Error bounds on the occupation of 3a₁ in plumbane

Plumbane, PbH₄, is a regular tetrahedron with twofold axes x, y and z. It has Pb–H = 1.77 Å. Ĥ is the Coulomb Hamiltonian of 8 electrons (18 more are frozen) in 8 orbitals: 2a₁² 3t₂⁶ of Hartree–Fock (RHF) in def2-TZVP (whose core potential replaces a further 60 electrons, not counted in the labels), and the span of their 4 most occupied MP2 natural virtuals. Its rounded integrals define a finite-basis problem, not the continuum one. Energies are in mEh, with totals counted from E(RHF) = −194.075 Eh. The Fock levels are 2a₁ −712, 3t₂ −430, 3a₁ 257 and 4t₂ 351. Percentages are uncertified weights of vectors in excitations i → a of the RHF determinant (only the largest are listed).

ψ is the lowest of 468 ¹A states (in D₂), and A is the occupation of 3a₁, the number of electrons in that orbital. Operators are projected on these states. Enclose ⟨A⟩ in ψ from the means E, a and standard deviations σ, Δ of Ĥ, A in trial states φ: configuration interaction truncated by excitation rank. A sharp floor under the second level may be used. Bounds are rounded outwards. Widths are taken from the printed bounds; other table entries, intermediate steps and diagnostics use unrounded values.

As an exception, ratios quoted in the text come from the printed numbers. Bounds on sin θ are rounded up, and the worst-case cos θ down.

The one-electron matrix of A has the rounded eigenvalues 0 (×7), 1. Filling the unrounded ones from either end with 4 pairs gives A₋ = 0 ≤ A ≤ A₊ = 2. The determinant is an eigenstate of A, with Δ = 0, and its σ² = 244² is 36% 3t₂² → 4t₂², 24% 3t₂² → 3a₁ 4t₂ and 16% 2a₁ 3t₂ → 3a₁ 4t₂. The second ¹A level (79% 3t₂ → 4t₂), rounded down, is β = 429. A verified Cholesky factorization of Ĥ − β plus a rank-one term proves that only ψ lies below it (this step needs the whole matrix, and is not timed below).

Write ψ = φ cos θ + χ sin θ, with χ ⊥ φ. Any admixture of levels above β adds to the spread of φ's energy, so (Temple, Eckart) tan θ ≤ σ/(β − E), which for CISD is 70.36/(429 + 56.7): at worst, sin θ = 0.1434 and cos θ = 0.9896. If B ⪰ 0 has mean b in φ, Cauchy–Schwarz gives ⟨B⟩ ≥ ⟨ψ|B|φ⟩²/b ≥ (b cos θ − Δ sin θ)²/b for a positive bracket (Weinhold). Here a = 0.044 and Δ = 0.2503. For B = A the bracket is 0.044×0.9896 − 0.2503×0.1434 = 0.008, which adds next to nothing to A₋. For B = 2 − A the bracket is 1.956×0.9896 − 0.2503×0.1434 = 1.900, so ⟨A⟩ ≤ 2 − 1.900²/1.956 ≈ 0.16.

The same steps for each trial state, with the milliseconds taken to find it, give:
φ | dimension | ms | E | σ | a | Δ | sin θ ≤ | lower | upper
RHF | 1 | <0.1 | 0.0 | 244 | 0.000 | 0 | 0.495 | A₋ | 0.49
CISD | 45 | 0.4 | −56.7 | 70.4 | 0.044 | 0.250 | 0.144 | A₋ | 0.16
CISDT | 149 | 1 | −57.4 | 63.0 | 0.046 | 0.255 | 0.129 | A₋ | 0.15
CISDTQ | 319 | 4 | −59.4 | 10.8 | 0.050 | 0.267 | 0.0221 | 0.038 | 0.063
CISDTQ5 | 423 | 8 | −59.4 | 8.16 | 0.050 | 0.267 | 0.0167 | 0.041 | 0.060
CISDTQ56 | 463 | 11 | −59.4 | 0.700 | 0.0501 | 0.267 | 0.00144 | 0.0492 | 0.0509

The width at CISDTQ56 is 3.4% of 0.0501, the distance from RHF's 0 to the uncertified true 0.0501.

Diagonalization (uncertified) gives E₀ = −59.45 and ⟨A⟩ = 0.05005, and locates the slack. For some of the trial states, the table compares the bound on sin θ that an exact E₀ would allow with the true value, and then shows what the error χ is made of and how much it changes ⟨A⟩:
φ | E − E₀ | Eckart's √((E − E₀)/(β − E₀)) | true sin θ | χ | cosine of χ and (A − a)φ | linear term, sin 2θ ⟨χ, Aφ⟩ | ⟨A⟩ − a
CISD | 2.7 | 0.075 | 0.041 | 62% quadruples | 0.20 | 0.0042 | 0.0062
CISDT | 2.0 | 0.065 | 0.034 | 92% quadruples | 0.16 | 0.0028 | 0.0043
CISDTQ | 0.042 | 0.0093 | 0.0040 | 52% 5-fold excitations | 0.056 | 0.00012 | 0.00014
CISDTQ5 | 0.022 | 0.0067 | 0.0027 | 97% 6-fold excitations | 0.037 | 5.3×10⁻⁵ | 6.6×10⁻⁵
CISDTQ56 | 0.00012 | 0.00051 | 0.00018 | 53% 8-fold excitations | 0.0046 | 4.5×10⁻⁷ | 5.0×10⁻⁷

At CISDT, the bound on sin θ is 3.8 times the truth: it allows for an error only 488 above E₀, while the root-mean-square excitation is 1860. For CISDT, (A − a)φ is 96% doubles and χ mainly quadruples, and taking the two as parallel overstates the linear term 6.2-fold.

With CISDTQ56's sin θ ≤ 0.00144, other observables are bounded too:
observable | range | RHF | a | Δ | lower | upper
number of promoted electrons, the total occupation of the orbitals that RHF leaves empty | [0, 8] | 0 | 0.1211 | 0.488 | 0.1197 | 0.1226
kinetic energy, ½Σp² over the 8 active electrons (in Eh) | [5.26, 11.52] | 5.6139 | 5.7109 | 0.632 | 5.7091 | 5.7128

Varying Pb–H, with new orbitals, CISDTQ56 gives:
Pb–H | β − E | σ | sin θ ≤ | range | a | Δ | lower | upper
1.50 Å | 583 | 0.340 | 0.000583 | [0, 2] | 0.02123 | 0.173 | 0.02102 | 0.02144
1.77 Å | 488 | 0.700 | 0.00144 | [0, 2] | 0.0501 | 0.267 | 0.0492 | 0.0509
2.10 Å | 318 | 1.77 | 0.00558 | [0, 2] | 0.1353 | 0.438 | 0.1305 | 0.1403
2.40 Å | 177 | 3.55 | 0.0201 | [0, 2] | 0.297 | 0.625 | 0.272 | 0.324
2.80 Å | 79 | 5.99 | 0.0753 | [0, 2] | 0.57 | 0.781 | 0.45 | 0.70

So ⟨A⟩ rises at each step from 1.50 Å to 2.80 Å.